Choosing moments to bound the energy of a C₁₁H₁₁ cation with one pentagon in the Pariser–Parr–Pople model

The neutral parent is C₁₁H₁₁, with the SMILES [CH2]C1=C(C=C)C(=C)C(=C)C1=C. Its 11 carbons, numbered in that order, have one π orbital each, and the 11 bonds are 1–2–3–4–5, 6–7, 8–9, 10–11, 2–10, 3–6, 6–8 and 8–10. The Hamiltonian is H = −t Σ hᵢⱼ + U Σ nᵢ↑nᵢ↓ + Σ Vᵢⱼ(nᵢ − 1)(nⱼ − 1), where hᵢⱼ = Σσ (c†ᵢσ cⱼσ + h.c.) hops along a bond. Here t = 2.4 eV and U = 11.26 eV. The geometry is idealized as flat, with bonds of 1.4 Å, regular rings, radial bonds from the rings and 120° angles in the chains; 6–3–4–5 is trans. The last sum has each pair of atoms once. At r Å apart, Vᵢⱼ is Ohno's form U/√(1 + (Ur/14.4)²) rounded to 0.01 eV, which at the shortest distances gives 7.59 eV at 1.40 Å, 5.54 eV at 2.265 Å and 5.25 eV at 2.425 Å.

E₀ is the lowest energy of this finite lattice model with 10 π electrons. Which of eight families of constraints raise a lower bound on it most?

Bounds are rounded outwards (lower ones down, upper ones up), and in the table of candidates, shares between 1.5% and 2% are rounded down. Unless stated otherwise, gaps and percentages come from the printed numbers.

The Hückel levels are −5.830, −3.597, −3.254, −2.070, −1.145, 0, 1.279, 1.770, 2.683, 5.029 and 5.134 eV, so 10 free electrons close a shell below a gap of 1.145 eV, at a total of −31.79 eV. With the interaction, the best determinant found, which breaks spin symmetry with |n↑ − n↓| up to 0.35, gives E₀ ≤ −23.317 eV, and a Lanczos vector of spin 0 over 213,444 determinants gives E₀ ≤ −24.989 eV. Their difference, 1.672 eV, serves as the correlation energy.

A ground state makes the matrix ⟨A†B⟩ positive semidefinite for A, B in any list of operators, and has ⟨A†(Σnᵢ − 10)⟩ = 0, so the least ⟨H⟩ under these conditions is a lower bound. The first list has 1, cᵢσ, nᵢ, nᵢ↑nᵢ↓, cᵢ↑cᵢ↓, the spins Sᵢ and their adjoints. Averaging over spin rotations leaves 407 unknown moments, and the bound is −33.147 eV. No state has the optimal moments found. They make atom 8 empty, single and double with probabilities p₀ = 0.036, p₁ = 0.964 and p₂ = 0.000, for which Cauchy–Schwarz limits √(⟨h₆₈⟩² + ⟨h₈₉⟩² + ⟨h₈,₁₀⟩²) to √(8p₁)(√p₀ + √p₂) = 0.53, yet they have √(0.772² + 1.669² + 0.757²) = 1.99.

At atom 2 the equations of motion are
  [c₂↑, H] = −2.4c₁↑ − 2.4c₃↑ − 2.4c₁₀↑ + 11.26n₂↓c₂↑ + φc₂↑,
  [n₂↓c₂↑, H] = 11.26n₂↓c₂↑ + φn₂↓c₂↑ − 2.4(n₂↓c₁↑ − S⁻₂c₁↓ + c†₁↓c₂↑c₂↓) − 2.4(n₂↓c₃↑ − S⁻₂c₃↓ + c†₃↓c₂↑c₂↓) − 2.4(n₂↓c₁₀↑ − S⁻₂c₁₀↓ + c†₁₀↓c₂↑c₂↓),
where φ = 7.59(n₁ − 1) + 7.59(n₃ − 1) + 7.59(n₁₀ − 1) + 5.54(n₆ − 1) + … is the potential of the other atoms.
They suggest some of these eight candidates, each taken together with adjoints, spin-rotated images and i ↔ j:
- Hubbard operators: nᵢ↓cᵢ↑ on the 11 atoms
- bond hops: c†ᵢσ cⱼσ′ on the 11 bonds
- spin-dressed electrons: Sᶻᵢcⱼ↑ + S⁻ᵢcⱼ↓ on the 11 bonds
- pair-dressed holes: c†ⱼ↓cᵢ↑cᵢ↓ on the 11 bonds
- spin-3/2 operators: S⁺ᵢcⱼ↓ on the 11 bonds
- exchange operators: Sᵢ·Sⱼ on the 11 bonds
- two-site density matrices: ρ ⪰ 0 on the 11 bonds
- three-site density matrices: ρ ⪰ 0 on the 16 connected triples

Each round tries every candidate left. The table gives the share of the remaining gap that it closes, and the best is kept. A row ends when its family is kept. Nothing tried in round 6 reaches 2%, so we stop there. Figures for sets whose bounds aren't printed use unrounded values.

candidate | round 1 | round 2 | round 3 | round 4 | round 5 | round 6
Hubbard operators | 44% | 13% | 10% | 8% | 6%
bond hops | 69%
spin-dressed electrons | 0% | 19%
pair-dressed holes | 33% | 9% | 29% | 15%
spin-3/2 operators | 0% | <0.1% | 0.3% | 0.3% | 0% | 0%
exchange operators | 0% | 0.5% | 1.7% | 1% | 1% | 1%
two-site density matrices | 30% | 3% | 19% | 0% | 0% | 0%
three-site density matrices | 51% | 11% | 35%

round | added | moments | largest block | seconds for the kept set | E₀ ≥ | gap/correlation energy
1 | bond hops | 930 | 44 | 1.4 | −27.527 | 152%
2 | spin-dressed electrons | 1295 | 44 | 2.3 | −27.046 | 123%
3 | three-site density matrices | 2223 | 44 | 10 | −26.329 | 80%
4 | pair-dressed holes | 2825 | 55 | 17 | −26.131 | 68%
5 | Hubbard operators | 3177 | 66 | 22 | −26.061 | 64%

The three-site density matrices work together with the spin-dressed electrons: they raise the bound by 0.283 eV in round 2, but by 0.717 eV in round 3. Once the bond hops are in, the gain from three-site density matrices falls from 4.148 eV to 0.283 eV. Leaving one family out of the final set multiplies its gap by 2.2 (bond hops), 1.57 (spin-dressed electrons), 1.20 (three-site density matrices), 1.15 (pair-dressed holes) and 1.07 (Hubbard operators).

Here are some uncertified moments of the optima found, beside the trial state's. Some spin correlations are left out.

moment | round 1 | round 2 | round 5 | trial state
⟨n₁⟩ | 0.832 | 0.819 | 0.815 | 0.792
⟨n₂⟩ | 0.997 | 0.997 | 0.998 | 1.014
⟨n₃⟩ | 0.907 | 0.897 | 0.859 | 0.743
⟨n₄⟩ | 0.977 | 0.970 | 0.996 | 1.027
⟨n₅⟩ | 0.823 | 0.813 | 0.811 | 0.766
⟨n₆⟩ | 0.993 | 0.993 | 0.997 | 1.017
⟨n₇⟩ | 0.811 | 0.792 | 0.784 | 0.757
⟨n₁↑n₁↓⟩ | 0.057 | 0.063 | 0.068 | 0.074
⟨n₂↑n₂↓⟩ | 0.185 | 0.205 | 0.211 | 0.221
⟨n₃↑n₃↓⟩ | 0.134 | 0.145 | 0.147 | 0.117
⟨n₄↑n₄↓⟩ | 0.170 | 0.177 | 0.196 | 0.217
⟨n₅↑n₅↓⟩ | 0.067 | 0.068 | 0.079 | 0.075
⟨n₆↑n₆↓⟩ | 0.185 | 0.206 | 0.214 | 0.226
⟨n₇↑n₇↓⟩ | 0.050 | 0.055 | 0.060 | 0.063
⟨h₁₂⟩ | 1.407 | 1.401 | 1.383 | 1.467
⟨h₂₃⟩ | 1.001 | 0.970 | 0.953 | 0.912
⟨h₂,₁₀⟩ | 0.884 | 0.834 | 0.795 | 0.687
⟨h₃₄⟩ | 1.038 | 1.035 | 1.018 | 0.940
⟨h₃₆⟩ | 0.993 | 0.961 | 0.945 | 0.937
⟨h₄₅⟩ | 1.515 | 1.519 | 1.538 | 1.616
⟨h₆₇⟩ | 1.408 | 1.405 | 1.384 | 1.456
⟨S₁·S₂⟩ | – | −0.265 | −0.273 | −0.298
⟨S₂·S₃⟩ | – | −0.119 | −0.115 | −0.089
⟨S₂·S₁₀⟩ | – | −0.085 | −0.084 | −0.063
⟨S₃·S₄⟩ | – | −0.144 | −0.141 | −0.101
⟨S₃·S₆⟩ | – | −0.117 | −0.111 | −0.092
⟨S₄·S₅⟩ | – | −0.315 | −0.338 | −0.354

With the multipliers checked in interval arithmetic, the families kept give −26.061 ≤ E₀ ≤ −24.989 eV. For the plain Hubbard model on the same graph, in units of t, here is the bracket with the first list and Hubbard operators, and the share of it that one more family closes.

model | Hubbard, U = 1t | Hubbard, U = 2t | Hubbard, U = 4t
E₀ ≤ | −11.167 | −9.531 | −7.312
E₀ ≥ | −11.372 | −10.089 | −8.447
bond hops | 0% | 1% | 2%
spin-dressed electrons | 58% | 53% | 50%
pair-dressed holes | 13% | 9% | 7%
spin-3/2 operators | 0% | 0% | 0%
exchange operators | 0% | 0% | 0%
two-site density matrices | 1% | 3% | 8%
three-site density matrices | 22% | 26% | 33%